Extinction rate of a population with double branching and drift

Each site of an infinite chain is empty (0) or holds a particle (1). Strings of adjacent sites change as follows:
1 → 0 at rate 1
010 → 111 at rate 0.25
01 → 10 at rate 0.25
Bound the gap α above the empty state: the supremum of the rates at which the mean particle number decays exponentially from every finite start.

Bounds are rounded outwards (lower ones down, upper ones up). Percentages come from the printed bounds.

Let [w] count the occurrences of a pattern w, with * for any site, and let a prime denote the expected rate of change. Empty sites can be eliminated, as in [10] = [1] − [11]. Then
[1]′ = −0.5[1] − [11] + 0.5[111]
[11]′ = 0.5[1] − 3.25[11] + 0.75[1*1] − 0.25[1*11] − 0.25[11*1] + 0.5[1111]
[1*1]′ = 0.25[1] − 0.25[11] − 2.5[1*1] + 0.25[111] + 0.75[1**1] − 0.5[1*11] − 0.25[1**11] + 0.25[1*111] − 0.25[11**1] + 0.25[111*1]
[111]′ = 0.25[1] − 0.5[11] + 0.5[1*1] − 3.5[111] + 0.25[11*1] − 0.5[11*11] + 0.5[11111]

Lower bounds. These equations need not close. It is enough to find a combination F, at least a multiple of the particle number, with F′ ≤ −γF in every finite configuration; then α ≥ γ.
- F = [1] has F′ = −0.5[1] − [11] + 0.5[111]. On the configurations 1, 11, 101, 111, 1001, 1011, 1101, 1111, −F′/F is 0.50, 1.00, 0.50, 1.00, 0.50, 0.83, 0.83, 1.00. In general −F′ − 0.5F = 0.5[11] + 0.5[011] ≥ 0, so α ≥ 0.5.
- F = 15[1] − 4[11] = 11[1] + 4[01] has F′ = −9.5[1] − 2[11] − 3[1*1] + 7.5[111] + [1*11] + [11*1] − 2[1111]. On the configurations 1, 11, 101, 111, 1001, 1011, 1101, 1111, −F′/F is 0.63, 0.81, 0.73, 0.76, 0.63, 0.79, 0.79, 0.73. In general −F′ − 0.63F = 0.05[1] + 0.02[11] + 3.5[011] + 2[101] + [0011] + [0101] ≥ 0, so α ≥ 0.63.
- F = 15[1] − 6[11] − [1*1] + 2[111] = 10[1] + 3[01] + [001] + [010] has F′ = −10.25[1] + 3.75[11] − [1*1] + 0.25[111] − 0.75[1**1] + 2[1*11] + 2[11*1] − 3[1111] + 0.25[1**11] − 0.25[1*111] + 0.25[11**1] − [11*11] − 0.25[111*1] + [11111]. On the configurations 1, 11, 101, 111, 1001, 1011, 1101, 1111, −F′/F is 0.68, 0.70, 0.74, 0.71, 0.71, 0.70, 0.70, 0.70. In general −F′ − 0.68F = 0.05[1] + 0.01[11] + 0.14[111] + 0.07[0011] + 0.75[0101] + 0.25[0111] + 0.5[1001] + 0.43[1010] + 0.25[00011] + 0.25[01001] + 0.5[01010] ≥ 0, so α ≥ 0.68.

Upper bounds. Ending the process once its particles span more than 3 sites only speeds the decay. The shapes 1, 11, 101, 111 then have the generator G = [[−1.25,0,0,0.25], [2,−2.25,0.25,0], [2,0.25,−3,0], [0,2,1,−3.25]]. The vector f = (14, 22, 15, 24) has −Gf = (11.5, 17.75, 11.5, 19) ≤ 0.822f, so α ≤ 0.822. Widths 2, 4, 6, 9, 12 with f optimized give 1.25, 0.734, 0.7004, 0.69578, 0.695582 (the last in 4 s).

An F with F′ ≥ −γF likewise gives α ≤ γ. Linear programs over the patterns up to each length, verified in integers, give:
length | α ≥ | α ≤ | seconds
1 | 0.500 | 1.00 | 0.2
2 | 0.633 | 0.842 | 0.2
3 | 0.6863 | 0.739 | 0.2
4 | 0.6943 | 0.710 | 0.2
5 | 0.69546 | 0.6999 | 0.3
6 | 0.695560 | 0.6971 | 0.7
8 | 0.695570 | 0.69575 | 13

So 0.695570 ≤ α ≤ 0.695582, a width of 0.0017% of the upper bound. Counts of single sites reach 72% of the upper bound.